A Landau-level droplet of eight spin-polarized fermions at L = 73 with Gaussian repulsion: bounds from smaller clusters

Eight spin-polarized fermions in the plane are restricted to one Landau level, with orbitals of angular momentum 0, 1, 2, … and total angular momentum L = 73, which leaves 17,674 states. A pair of relative angular momentum m (odd) has the energy V_m = (1/2)^m, as for a Gaussian potential in the lowest level. Bound the least interaction energy E.

Bounds are rounded outwards (lower ones down, upper ones up), the certificate's constant down, and the first term of each S(x) up. Gaps come from the printed numbers.

The energy is Σ V_m n_m, where n_m ≥ 0 is the mean number of pairs with that m, so conditions on the n_m bound it from below. The m of the 28 pairs sum to 8/2 times the part of L that isn't in the centre of mass, so Σ m n_m ≤ 8·73/2 = 292, a mean m ≤ 73/7. The optimum, on the convex hull of V_m, is n₉ = 8 and n₁₁ = 20, with V₉ = 1/512 and V₁₁ = 1/2048, so E ≥ 8·(1/512) + 20·(1/2048) → 0.02.

The guiding-centre structure factor at wave number √x is a mean square. Averaged over directions, that says S(x) = 4 exp(x/2) + Σ n_m L_m(x) ≥ 0, with Laguerre's L_m. With the first term rounded up, that optimum has S(0.3) ≈ 4.65 + 8·(−0.418) + 20·(−0.465) ≈ −8.0. Imposing it at 19 points up to x = 5 gives 0.68, at n₃ ≈ 2.09, n₅ ≈ 13.61, n₁₅ ≈ 4.93, n₁₇ ≈ 4.29 and n₂₃ ≈ 3.07 (rounded afterwards). The rounded certificate is V_m ≥ 0.199 − 0.0102 m + 0.285 L_m(0.4) + 0.0535 L_m(1) + 0.0223 L_m(1.2) for m = 1, 3, …, 73, so E ≥ 28·0.199 − 0.0102·292 − 0.285·4.89 − 0.0535·6.6 − 0.0223·7.29 ≥ 0.68.

Clusters give another bound. Let e_k(M) be the least energy of k particles with angular momentum M. Any k of the eight have the same energy per pair as the whole, and a mean internal M ≤ 73(k − 1)/7, so the lower convex hull of e_k over all M ≤ 73 bounds that energy. Only M near the mean are listed, but the hull also takes in the others, bounded by diagonalization or by the hull for k − 1.
k = 3, mean M ≤ 146/7: for M = 16 to 25, e₃ ≥ 0.0354, 0.0354, 0.0145, 0.0145, 0.0145, 0.0058, 0.0058, 0.0058, 0.0023, 0.0023. The hull rests on M = 18 and 21, so E ≥ (28/3)·[(1/21)·0.0145 + (20/21)·0.0058] ≥ 0.05.
k = 4, mean M ≤ 219/7: for M = 27 to 36, e₄ ≥ 0.0975, 0.0971, 0.0971, 0.0526, 0.0526, 0.0519, 0.0519, 0.0291, 0.0291, 0.0289. The hull rests on M = 30 and 34, so E ≥ (28/6)·[(19/28)·0.0526 + (9/28)·0.0291] ≥ 0.21.

From above, the best single configuration, in the orbitals 1, 2, 9, 10, 11, 12, 13, 15, has n₁, n₃, …, n₁₅ ≈ 2.56, 5.15, 2.64, 2.64, 3.23, 2.71, 1.64, 1.10 and, from all its unrounded n_m, E ≤ 2.04. Diagonalization gives 0.85, 5.76, 4.59, 2.78, 2.06, 1.86, 1.80, 1.69 and E ≤ 1.32.
bound | largest matrix | E ≥ | gap/1.32 | time
pairs | 1 | 0.02 | 98% | –
pairs and S(x) | 1 | 0.68 | 48% | 60 ms
k = 3 | 52 | 0.05 | 96% | 10 ms
k = 4 | 478 | 0.21 | 84% | 0.2 s

For L = 70 to 75, the best of these methods, rerun at each L, put E in [0.80, 1.34], [0.76, 1.34], [0.72, 1.33], [0.68, 1.32], [0.64, 1.30], [0.61, 1.28].